Bounds on the magnetization curve of the spin-1 Heisenberg antiferromagnet on the breathing pyrochlore lattice, J = (1, 1/2)

Spins 1 sit on the infinite breathing pyrochlore lattice. Its 3D cell has four sites (A1 to A4), and A2(0,0,1) is A2 shifted by (0,0,1) cells. Each cell's twelve bonds form two symmetry classes:
class 1, J₁ = 1: A1–A2, A1–A3, A1–A4, A2–A3, A2–A4, A3–A4 (making tetrahedra)
class 2, J₂ = 1/2: A1–A2(0,0,1), A1–A3(0,−1,0), A1–A4(−1,0,0), A2–A3(0,−1,−1), A2–A4(−1,0,−1), A3–A4(−1,1,0) (making tetrahedra)
H = Σ J Sᵢ·Sⱼ − h Σ Sᶻᵢ counts each bond once, with ħ = 1. Bound the ground-state energy per site e at every h ≥ 0, and the field h* at which all spins become polarized.

Decimal bounds and ranges are rounded outwards (lower ends down, upper ends up). Gaps come from the rounded bounds.

Let c₁, c₂ be the mean of ⟨S·S⟩ over each class, and m that of ⟨Sᶻ⟩. Then e = (3/2)c₁ + (3/4)c₂ − hm. A piece with total spin T has Tᶻ ≤ T, so any rising line under its levels, plotted against T, is an operator inequality in Tᶻ. Averaged over the piece's symmetry copies, it holds for these means in any state. S₁, S₂, … are a piece's spins as listed, and a sum of spins shares its letter with its quantum number.

The bond A1–A2 has levels −2, −1, 1 at T = 0, 1, 2, so c₁ ≥ max[−2, 2m − 2, 4m − 3].
The bond A1–A2(0,0,1) likewise gives c₂ ≥ max[−2, 2m − 2, 4m − 3].
(a) On the tetrahedron {A1, A2, A3, A4}, T = S₁+S₂+S₃+S₄ gives S₁·S₂ + S₁·S₃ + S₁·S₄ + S₂·S₃ + S₂·S₄ + S₃·S₄ = (1/2)T(T+1) − 4. Its lowest level for each T is −4, −3, −1, 2, 6 at T = 0, 1, 2, 3, 4, and Tᶻ averages to 4m. So
  6c₁ ≥ max[−4, 4m − 4, 8m − 5, 12m − 7, 16m − 10].
(b) The tetrahedron {A1, A2(0,0,1), A3(0,−1,0), A4(−1,0,0)} has the levels of (a), and Tᶻ averages to 4m. So
  6c₂ ≥ max[−4, 4m − 4, 8m − 5, 12m − 7, 16m − 10].

Minimizing e under these, with c₁ ≤ 1, c₂ ≤ 1 and |m| ≤ 1, gives a broken line:
h | optimal c₁, c₂ | optimal m | e ≥
0 to 3/2 | −2/3, −2/3 | 0 | −3/2
3/2 to 3 | −1/2, −1/2 | 1/4 | −9/8 − (1/4)h
3 to 9/2 | −1/6, −1/6 | 1/2 | −3/8 − (1/2)h
9/2 to 6 | 1/3, 1/3 | 3/4 | 3/4 − (3/4)h
above 6 | 1, 1 | 1 | 9/4 − h
As e is concave in h, and its slope is at least −1, only the corners need proof, each by a positive combination of the inequalities:
  h = 0: e = (3/2)c₁ + (3/4)c₂ ≥ −1 − 1/2 = −3/2
  h = 3/2: e = (1/2)(3c₁ − 2m) + (1/4)(3c₂ − 2m) ≥ −1 − 1/2 = −3/2
  h = 3: e = (1/2)(3c₁ − 4m) + (1/4)(3c₂ − 4m) ≥ −5/4 − 5/8 = −15/8
  h = 9/2: e = (3/2)(c₁ − 2m) + (3/4)(c₂ − 2m) ≥ −7/4 − 7/8 = −21/8
  h = 6: e = (1/2)(3c₁ − 8m) + (1/4)(3c₂ − 8m) ≥ −5/2 − 5/4 = −15/4

Trial states give upper bounds. In the cone state the spins have azimuth 0° at A1, 0° at A2, 180° at A3, 180° at A4 in every cell, and one polar angle θ. So e ≤ −(3/4) sin²θ + (9/4) cos²θ − h cos θ, which is least at cos θ = (1/6)h, up to 1.
State 1 has each class-1 tetrahedron at its lowest level with T = Tᶻ = 0: c₁ = −2/3, c₂ = 0 and m = 0, so e ≤ −1.
State 2 has each class-1 tetrahedron at its lowest level with T = Tᶻ = 1, shared equally by its sites: c₁ = −1/2, c₂ = 1/16 and m = 1/4, so e ≤ −45/64 − (1/4)h.
State 3 has each class-1 tetrahedron at its lowest level with T = Tᶻ = 2, shared equally by its sites: c₁ = −1/6, c₂ = 1/4 and m = 1/2, so e ≤ −1/16 − (1/2)h.
State 4 has all spins up: c₁ = 1, c₂ = 1 and m = 1, so e ≤ 9/4 − h.

The pieces are added one at a time below. Gaps are relative to 1.000, the size of the trial energy at h = 0. The last column is what the inequalities allow once e is at most the trial energy, before that is rounded.
h | e ≥ from bonds | with (a) | with (b) | e ≤ | gap | m over its saturated value
0 | −4.500 | −2.500 | −1.500 | −1.000 (state 1) | 50% | ≤ 0.30
1 | −4.500 | −2.500 | −1.500 | −1.000 (state 1) | 50% | ≤ 0.44
2 | −4.500 | −2.500 | −1.625 | −1.203 (state 2) | 42% | ≤ 0.57
3 | −4.500 | −2.625 | −1.875 | −1.562 (state 3) | 31% | 0.04 to 0.71
4 | −4.500 | −3.000 | −2.375 | −2.083 (cone) | 29% | 0.23 to 0.84
5 | −4.750 | −3.500 | −3.000 | −2.833 (cone) | 17% | 0.47 to 0.92

Above h = 6 the lower bound equals the polarized state's energy, so h* ≤ 6. The cone is lower than that state up to h = 6. So h* = 6 exactly.